Ground state of 24 particles with the inverse-cube repulsion 1/r³ in a 3D harmonic trap

24 identical classical particles move in 3 dimensions, each with the energy U = ρ²/2 at distance ρ from the centre. Each of the 276 pairs adds v = 1/r³, with r the straight-line distance. Enclose the lowest energy E₀ over all configurations.

Bounds are rounded outwards (lower ones down, upper ones up). Gaps come from the printed bounds.

The tangent in r² at r = 2.36 gives v ≥ 0.19019 − 0.02049r² (rounded outwards). As Σ_pairs r² ≤ 24 Σρ², each particle is left with U − 0.49176ρ² ≥ 0, and E₀ ≥ 52.4.

The best of 600 numerical descents (point group D2d), with its particles grouped by ρ, and with distances and energies from the unrounded positions:
particles | ρ | nearest r | ΣU | Σv within
4 | 0.878 | 1.423 | 1.5430 | 2.0351
20 | 1.91 to 2.11 | 1.42 to 1.57 | 41.5974 | 15.6422
Pairs between rows add 11.0829. The total, verified and rounded up, gives E₀ ≤ 71.91.

Let K(x, x′) = Σ_m K_m(ρ, ρ′) P_m(cos γ), with Legendre polynomials of the angle γ at the centre. If each K_m is a positive semidefinite form in a few functions of ρ, then Σ_ij K, with i = j included, is a sum of squares. Subtracting it and sharing the one-body terms among the pairs gives E₀ ≥ 276 min [v − 2K(x, x′) + W(x) + W(x′)] with W = [U − K(x, x)]/23. With functions adapted to the trial configuration above, a semidefinite program picks K at sampled positions, and the minimum is then bounded rigorously on small cells, and far out by the growth of U. Its dual, the relaxed optimum, is a pair distribution that no configuration need have. The table gives its (uncertified) particle count and mean ρ in zones cut midway between the rows above. Gaps are relative to 24a|v′(a)| = 23.1, with a = 1.46 the median nearest distance.
functions for m = 0, 1, … | relaxed optimum | lower bound | gap | seconds
3 1 1 1 | 16.57 at 1.28, 7.43 at 2.27 | 58.7 | 57% | 4.9
4 2 2 1 1 1 | 1.17 at 0.49, 22.83 at 1.83 | 67.49 | 19% | 5.1
5 3 3 2 2 1 1 | 3.96 at 0.95, 20.04 at 1.99 | 71.03 | 3.8% | 5.7
6 4 3 3 2 2 2 1 1 1 | 3.74 at 0.88, 20.26 at 2.02 | 71.54 | 1.6% | 7.6
6 5 4 4 3 3 2 2 2 1 1 1 1 | 3.46 at 0.84, 20.54 at 2.01 | 71.62 | 1.3% | 6.3

A harmonic costs nothing on a thin shell where its own sum vanishes. On the trial's largest row, the unrounded angles give Σ_ij P_m(cos γ) = 0, 0.01, 0.86, 0.47, 0.02, 2.91, 12.78, 100.19, 19.36, 4.42, 4.32, 7.01 for m = 1 to 12. Of the best kernel's gap of 0.29 (with shares from unrounded values), 39% is the trial's Σ_ij K, led by m = 7 (13%), m = 6 (10%), m = 3 (7%) and m = 4 (4%). Passing from sampled positions to whole cells loses 12%, and the rest is pairs above the minimum.

The number n of particles with ρ < 1.375 is 4 in the trial and 3.46 in the best kernel's relaxed optimum. Once n is fixed, pairs with two, one or no particles there can have separate minima. For n = 4 a new kernel gives 6 × 0.26776 + 80 × 0.26 + 190 × 0.25924 ≥ 71.66. One more kernel is made for n = 0 to 3 together and one for n = 5 to 24 together (17 s in all), and each n takes the best bound from any kernel, the earlier ones included:
n | E, at least
0 | 71.74
1 | 71.73
2 | 71.70
3 | 71.65
4 | 71.66
5 | 71.73
6 | 71.82
7 to 24 | 71.93
Bounds above 71.91 rule out all but n = 0 to 6 for a ground state. In all, 71.65 ≤ E₀ ≤ 71.91, a gap of 1.1% against the tangent's 84%.